100 spins with all-to-all anisotropic exchange: bounds from sums of squares

100 spins ½ in a fully symmetric state have ferromagnetic couplings along x and antiferromagnetic ones along y, in a field (0, 0, 50). On the 101 states of S = 50, with [S_x, S_y] = iS_z,
H = −2 S_x² + S_y² − 50 S_z.
Bound the lowest eigenvalue E.

Bounds are rounded outwards (lower ones down, upper ones up). Gaps and percentages come from the printed numbers, unless stated otherwise.

A coherent state along the unit vector n has ⟨S_x²⟩ = 2475 n_x² + 25, so ⟨H⟩ = −4950 n_x² + 2475 n_y² − 2500 n_z − 25. At n = (√0.935991, 0, 0.253), E ≤ −5290.65. At the unrounded minimum the curvatures of ⟨H⟩/S are 185.4 and 297.0, so harmonic fluctuations would lower its −5290.657 by (√297.0 − √185.4)²/4, to −5293.929 (uncertified). With m the projection on the unrounded best n, the states m = 49 and 48 lie 241 and 478 above m = 50, and |⟨50|H|48⟩| ≈ 39.7. Mixing m ≥ 48 gives E ≤ −5293.928, m ≥ 46 gives E ≤ −5293.999 and m ≥ 42 gives E ≤ −5294.001.

Berezin–Lieb. H is an integral over coherent-state projectors, which resolve the identity, of a function found by S_x → 51 n_x and S_x² → 51·51.5 n_x² − 25.5. So E is at least that function's minimum on the sphere. The function is −5253 n_x² + 2626.5 n_y² − 2550 n_z + 25.5. Adding 5253 (n² − 1) and completing squares, E ≥ 25.5 − 5253 − 1275²/5253 ≥ −5536.97.

Real squares. Adding 2 times the Casimir S_x² + S_y² + S_z² = 2550 gives H + 5100 = 3 S_y² + 2 S_z² − 50 S_z. Completing each square, E ≥ −5100 − 25²/2 ≥ −5412.50. Equality would need the sharp values S_y = 0 and S_z = 12.5, against ΔS_x ΔS_y ≥ |⟨S_z⟩|/2 = 6.25. Complex squares A†A, with A linear in the spin, could also use the commutators, but here the best of them give only −5412.46.

Diagonalization gives E ≤ −5294.00146, which is about 3.34 below the best coherent state's −5290.657. Gaps are shares of that 3.34. The harmonic estimate is too high by 2.2%. The best sums of squares of polynomials of degree d in the spin give these bounds, beside the (uncertified) moments of their dual solutions. Each row has its own certificate, which isn't printed.
d | operators | E ≥ | gap | ⟨S_x²⟩ | ⟨S_y²⟩ | ⟨S_z²⟩ | ⟨S_z⟩ | time
1 | 4 | −5412.45106 | 3546% | 2393.79 | 0.02 | 156.20 | 12.50 | 20 ms
2 | 9 | −5294.11891 | 3.5% | 2340.23 | 19.53 | 190.24 | 12.66 | 50 ms
3 | 16 | −5294.00149 | 0.00090% | 2340.33 | 19.69 | 189.98 | 12.66 | 0.1 s
exact | – | −5294.00147 | – | 2340.33 | 19.69 | 189.98 | 12.66 | –

For other spins, with the linear terms multiplied by S/50, the energy, that scale and each method's gap are below. The row S = 50 uses the figures above, and the others unrounded ones.
S | E ≤ | scale | Berezin–Lieb | real squares | d = 1 | d = 2
25/2 | −327.47 | 0.883 | 7092% | 3348% | 3343% | 15%
25 | −1318.92 | 1.70 | 7212% | 3479% | 3476% | 7.2%
50 | −5294.00 | 3.34 | 7275% | 3548% | 3546% | 3.5%
100 | −21212.91 | 6.63 | 7287% | 3574% | 3573% | 1.7%